A quantum dot of 19 unit cubes in three layers

Layer 1:
· · · A ·
· B C D E
F G H I ·

Layer 2:
· · · J ·
· K L M ·
N O P Q ·

Layer 3:
· · · · ·
· · · · ·
R S · · ·

Layers are stacked along z, with x to the right and y up the page. Bound the lowest eigenvalue λ of the continuum −∇² in the union of A to S, with ψ = 0 on its surface. Is the seven-point finite-difference eigenvalue a bound here?

Bounds are rounded outwards (lower ones down, upper ones up). Gaps come from the printed bounds.

Enlarging the dot lowers λ, so the enclosing 5×3×3 box gives λ ≥ π²(1/25 + 1/9 + 1/9) ≥ 2.588. The ball of the same volume 19, with a radius just under 1.6554, lies lower too (Faber–Krahn), so λ ≥ π²/1.6554² ≥ 3.601. Along a wall-to-wall chord of length ℓ, the kinetic energy is at least π²/ℓ² per unit probability. Summed over the axis-parallel chords through a point, 1/ℓ² is 1/16 + 1/9 + 1/4 = 61/144 in D, G, I, O and Q; 1/9 + 1/9 + 1/4 = 17/36 in M; 1/16 + 1/4 + 1/4 = 9/16 in B, C, H and P; 1/9 + 1/4 + 1/4 = 11/18 in K and L; 1/16 + 1/9 + 1 = 169/144 in F and N; 1/9 + 1/4 + 1 = 49/36 in A, J, R and S; and no less in E. So λ ≥ 61π²/144 ≥ 4.180.

A plane section, which costs at least its own lowest level (certified separately), can replace two of the chords. Each cube then pays for its section and for the chord normal to it.

normal | sections and their lower bounds | a cheapest cube | λ ≥
x | ADIJMQ 3.56; BGKOS 4.69; CHLP 4.93; FNR 10.96; E 19.73 | D: 3.56 + π²/16 | 4.17
y | FGHINOPQRS 2.53; BCDEKLM 3.49; AJ 12.33 | I: 2.53 + π²/9 | 3.62
z | ABCDEFGHI 3.30; JKLMNOPQ 3.41; RS 12.33 | F: 3.30 + π²/9 | 4.39

The inscribed 3×2×2 box BCDGHIKLMOPQ gives λ ≤ 11π²/18 ≤ 6.032. A better trial state mixes the normalized ground states of four boxes, each extended by zero: u₁ on BCDGHIKLMOPQ (3×2×2, level 6.032), u₂ on ADIJMQ (1×3×2, level 13.44), u₃ on FGNORS (2×1×3, level 13.44) and u₄ on BCDE (4×1×1, level 20.36). Where they overlap, (∫uᵢuⱼ, ∫∇uᵢ·∇uⱼ) is (0.290, 1.36) for u₁u₂; (0.0907, 0.00696) for u₁u₃; (0.321, 1.79) for u₁u₄; (0.249, 1.05) for u₂u₄. These are rounded to the safe side, and ψ = 50u₁ + 3u₂ + 4u₃ + u₄ has ∫ψ² ≥ 2682.874 and ∫|∇ψ|² ≤ 16032.444, so λ ≤ 5.976.

Hersch's method gives each shared face its own number p, and adds p∫ψ² over that face to the energy on one side and −p∫ψ² on the other, which changes nothing in total. Each cube then separates into intervals with these Robin coefficients at their ends (∞ at walls), and λ is at least the lowest cube's level. The table gives each interval's two coefficients and its ground state, with rounded constants and coordinates measured within the cube, and adds up the exact levels, each rounded down.

cube | x ends: ground state | y | z | level ≥
A | (∞, ∞): sin(πx) | (−2.65, ∞): sinh(2.62(1−y)) | (∞, 0.13): sin(1.65z) | 9.86 − 6.88 + 2.72 = 5.70
B | (∞, −0.46): sin(1.21x) | (−0.23, ∞): sin(1.41(1−y)) | (∞, −0.11): sin(1.50z) | 1.45 + 1.98 + 2.24 = 5.67
C | (0.46, 0.25): cos(0.813x − 0.51) | (0.07, ∞): sin(1.61(1−y)) | (∞, −0.03): sin(1.55z) | 0.66 + 2.60 + 2.40 = 5.66
D | (−0.25, 3.75): sin(1.06(1−x) + 0.28) | (0.28, 2.65): sin(1.32(1−y) + 0.46) | (∞, 0.18): sin(1.68z) | 1.13 + 1.73 + 2.81 = 5.67
E | (−3.75, ∞): sinh(3.75(1−x)) | (∞, ∞): sin(πy) | (∞, ∞): sin(πz) | −14.04 + 9.86 + 9.86 = 5.68
F | (∞, −2.54): sinh(2.51x) | (∞, ∞): sin(πy) | (∞, −0.16): sin(1.46z) | −6.29 + 9.86 + 2.13 = 5.70
G | (2.54, −0.51): sin(0.658x + 0.25) | (∞, 0.23): sin(1.70y) | (∞, −0.06): sin(1.53z) | 0.43 + 2.90 + 2.34 = 5.67
H | (0.51, 0.55): cos(0.986x − 0.48) | (∞, −0.07): sin(1.52y) | (∞, −0.04): sin(1.54z) | 0.97 + 2.32 + 2.38 = 5.67
I | (−0.55, ∞): sin(1.11(1−x)) | (∞, −0.28): sin(1.37y) | (∞, 0.05): sin(1.60z) | 1.23 + 1.87 + 2.56 = 5.66
J | (∞, ∞): sin(πx) | (−2.56, ∞): sinh(2.53(1−y)) | (−0.13, ∞): sin(1.48(1−z)) | 9.86 − 6.39 + 2.20 = 5.67
K | (∞, −0.39): sin(1.27x) | (−0.49, ∞): sin(1.18(1−y)) | (0.11, ∞): sin(1.64(1−z)) | 1.62 + 1.38 + 2.68 = 5.68
L | (0.39, 0.21): cos(0.751x − 0.48) | (0.06, ∞): sin(1.61(1−y)) | (0.03, ∞): sin(1.59(1−z)) | 0.56 + 2.58 + 2.52 = 5.66
M | (−0.21, ∞): sin(1.42(1−x)) | (0.16, 2.56): sin(1.25(1−y) + 0.45) | (−0.18, ∞): sin(1.45(1−z)) | 2.02 + 1.55 + 2.09 = 5.66
N | (∞, −2.34): sinh(2.29x) | (∞, ∞): sin(πy) | (0.16, 1.25): cos(1.03z − 0.15) | −5.26 + 9.86 + 1.06 = 5.66
O | (2.34, −0.29): sin(0.892x + 0.36) | (∞, 0.49): sin(1.83y) | (0.06, 3.07): sin(1.24(1−z) + 0.38) | 0.79 + 3.35 + 1.52 = 5.66
P | (0.29, 0.57): cos(0.887x − 0.32) | (∞, −0.06): sin(1.53y) | (0.04, ∞): sin(1.60(1−z)) | 0.78 + 2.34 + 2.54 = 5.66
Q | (−0.57, ∞): sin(1.09(1−x)) | (∞, −0.16): sin(1.46y) | (−0.05, ∞): sin(1.54(1−z)) | 1.18 + 2.13 + 2.36 = 5.67
R | (∞, −1.94): sinh(1.85x) | (∞, ∞): sin(πy) | (−1.25, ∞): sinh(0.888(1−z)) | −3.41 + 9.86 − 0.79 = 5.66
S | (1.94, ∞): sin(2.28(1−x)) | (∞, ∞): sin(πy) | (−3.07, ∞): sinh(3.06(1−z)) | 5.18 + 9.86 − 9.35 = 5.69

Hence λ ≥ 5.66, set by C, I, L, M, N, O, P and R, which beats the planes' 4.39. Subdividing tightens this. Each row below uses the optimal p on its grid for the lower bound, and Rayleigh–Ritz with piecewise triquadratic functions for the upper one. Graded parts grow as 1:3:5 from both ends.

parts per side | numbers p | functions | lower | upper | gap/upper | time
1 | 30 | 65 | 5.68 | 5.91 | 3.9% | 10 ms
2 equal | 348 | 827 | 5.74 | 5.85 | 1.9% | 70 ms
4 equal | 3216 | 8087 | 5.786 | 5.836 | 0.86% | 1.1 s
4 graded | 3216 | 8087 | 5.798 | 5.833 | 0.60% | 1.1 s
6 graded | 11340 | 29075 | 5.813 | 5.830 | 0.29% | 13 s

On a box, the seven-point Laplacian always underestimates λ. On this region it gives, in floating point:

spacing | inner points | eigenvalue | verdict
1/2 | 65 | 5.675 | too low
1/3 | 302 | 5.785 | too low
1/4 | 827 | 5.817 | inside the enclosure
1/6 | 3197 | 5.833 | too high
1/8 | 8087 | 5.836 | too high

It errs on both sides, so it is no bound of either kind.